Barta bounds for the 1sσ level of NB¹¹⁺ at R = 0.6

An electron in ℝ³ has H = −½Δ − 7/r_A − 5/r_B in atomic units, with A and B fixed 0.6 apart. With ξ = (r_A+r_B)/0.6 and η = (r_B−r_A)/0.6, 1sσ is f(ξ)g(η), where f has no node and g has no node. We enclose its energy E without any integral.

Bounds are rounded outwards (lower ones down, upper ones up). Gaps come from the printed bounds.

The atomic ψ = exp(−7r_A) has Hψ/ψ = −49/2 − 5/r_B, which has no floor. With both cusps, exp(−7r_A − 5r_B) has Hψ/ψ = −37 − 35cos θ, where AB subtends θ at the electron, so −72 ≤ E ≤ −2.

For E = −(50/9)p², 2r_Ar_B(H−E) acts on fg as the sum of
X = −(ξ²−1)∂² − 2ξ∂ + p²(ξ²−1) − 7.2ξ and Y = −(1−η²)∂² + 2η∂ + p²(1−η²) − 1.2η.
X's lowest eigenvalue α and Y's lowest β grow with p and cancel at 1sσ, so α + β ≥ 0 at some p proves E ≥ −(50/9)p². By Barta's inequality they lie within the ranges of Xf/f and Yg/g for positive trial functions.

From below, take p = 2.46, t = (ξ−1)/(ξ+1) in [0,1), and f = (ξ+1)^(0.47) e^(−2.46ξ)h(t). Then Xf/f has the term (4.92×1.47 − 7.2)ξ ≥ 0.0324, and the rest is −2.7824 − 0.2209t − [t(1−t)²h″ + (1 − 10.9t + 0.06t²)h′]/h. Put h = exp(∫v dt) with v = 0.02. That makes the rest
−2.8024 − 0.0033t − 0.0004t² − 0.0004t³,
which runs from −2.8024 at t = 0 to −2.8065 at 1. Adding the ξ term's 0.0324, α ≥ −2.775.
Put g = exp(∫v dη) with v = 1.18 + 1.44η − 0.63η². Then Yg/g = 6.0516 − 1.2η − 6.0516η² − (1−η²)(2.8324 + 2.1384η + 0.5868η² − 1.8144η³ + 0.3969η⁴) + 2η(1.18 + 1.44η − 0.63η²)
= 3.2192 − 0.9784η − 0.926η² + 2.6928η³ + 0.1899η⁴ − 1.8144η⁵ + 0.3969η⁶,
whose turning and end values are 2.9800 at η = −1, 2.7810 at −0.86, 3.3668 at −0.26, 2.7825 at 0.60, 2.8169 at 0.87 and 2.7800 at 1. So β ≥ 2.780, α + β ≥ 0.005, and E ≥ −(50/9)(2.46)² ≥ −33.62. Here and below, coefficients are shown rounded, but each step and value uses the exact ones.

From above, take p = 2.43, and f = (ξ+1)^(0.48) e^(−2.43ξ)h(t). Then Xf/f has the term (4.86×1.48 − 7.2)ξ ≤ −0.0072, and the rest is −2.8128 − 0.2304t − [t(1−t)²h″ + (1 − 10.76t + 0.04t²)h′]/h. Put h = exp(∫v dt) with v = 0.02. That makes the rest
−2.8328 − 0.0156t − 0.0004t³,
which runs from −2.8328 at t = 0 to −2.8488 at 1. Adding the ξ term's −0.0072, α ≤ −2.840.
Put g = exp(∫v dη) with v = 1.57 + 0.67η − 0.23η². Then Yg/g = 5.9049 − 1.2η − 5.9049η² − (1−η²)(3.1349 + 1.6438η − 0.2733η² − 0.3082η³ + 0.0529η⁴) + 2η(1.57 + 0.67η − 0.23η²)
= 2.77 + 0.2962η − 1.1567η² + 1.492η³ − 0.3262η⁴ − 0.3082η⁵ + 0.0529η⁶,
whose turning and end values are −0.1400 at η = −1, 2.7943 at 0.20, 2.7862 at 0.48, 2.8214 at 0.96 and 2.8200 at 1. So β ≤ 2.822, α + β ≤ −0.018, and E ≤ −(50/9)(2.43)² ≤ −32.80.

At p = 2.46, α's floor −2.775 becomes −2.98 without the coefficient 0.02. At p = 2.46, β's floor 2.780 becomes 0.42 without the coefficient 1.18, −0.10 without the coefficient 1.44 and 1.72 without the coefficient −0.63. Without (ξ+1)^(0.47), Xf/f would fall like −2.28ξ and give no bound.

Tuning p and the polynomials in the two exponents, of the listed degrees in t and η, gives these bounds on E. It starts from a fit to the finite-difference results below. The slack is how far the floors lie under α and β at the true p.
degrees | lower | upper | gap/(−E) | slack under α, β | time
0, 0 | −95.6 | −21.9 | 222% | 0.2, 4 | 5 ms
0, 1 | −72.1 | −32.1 | 121% | 0.2, 3 | 40 ms
1, 2 | −35.7 | −32.8 | 8.7% | 6×10⁻⁵, 0.4 | 0.1 s
1, 3 | −33.52 | −32.98 | 1.6% | 6×10⁻⁵, 0.06 | 90 ms
2, 4 | −33.38 | −33.10 | 0.84% | 2×10⁻⁶, 0.04 | 0.1 s
3, 6 | −33.191 | −33.149 | 0.13% | <10⁻⁶, 0.003 | 0.1 s
4, 8 | −33.178 | −33.163 | 0.045% | <10⁻⁶, 0.001 | 0.2 s

Finite differences, uncertified, give E ≈ −33.1704 and α = −β ≈ −2.807. At degree 3, the best Yg/g touches its floor at −0.87 (weight 0.05), 0.60 (weight 0.59) and 1.00 (weight 0.36), the weights being the Lagrange multipliers of the search for the highest floor. As a distribution these have ⟨η⟩ = 0.67 and ⟨η²⟩ = 0.61, against the true 0.69 and 0.60.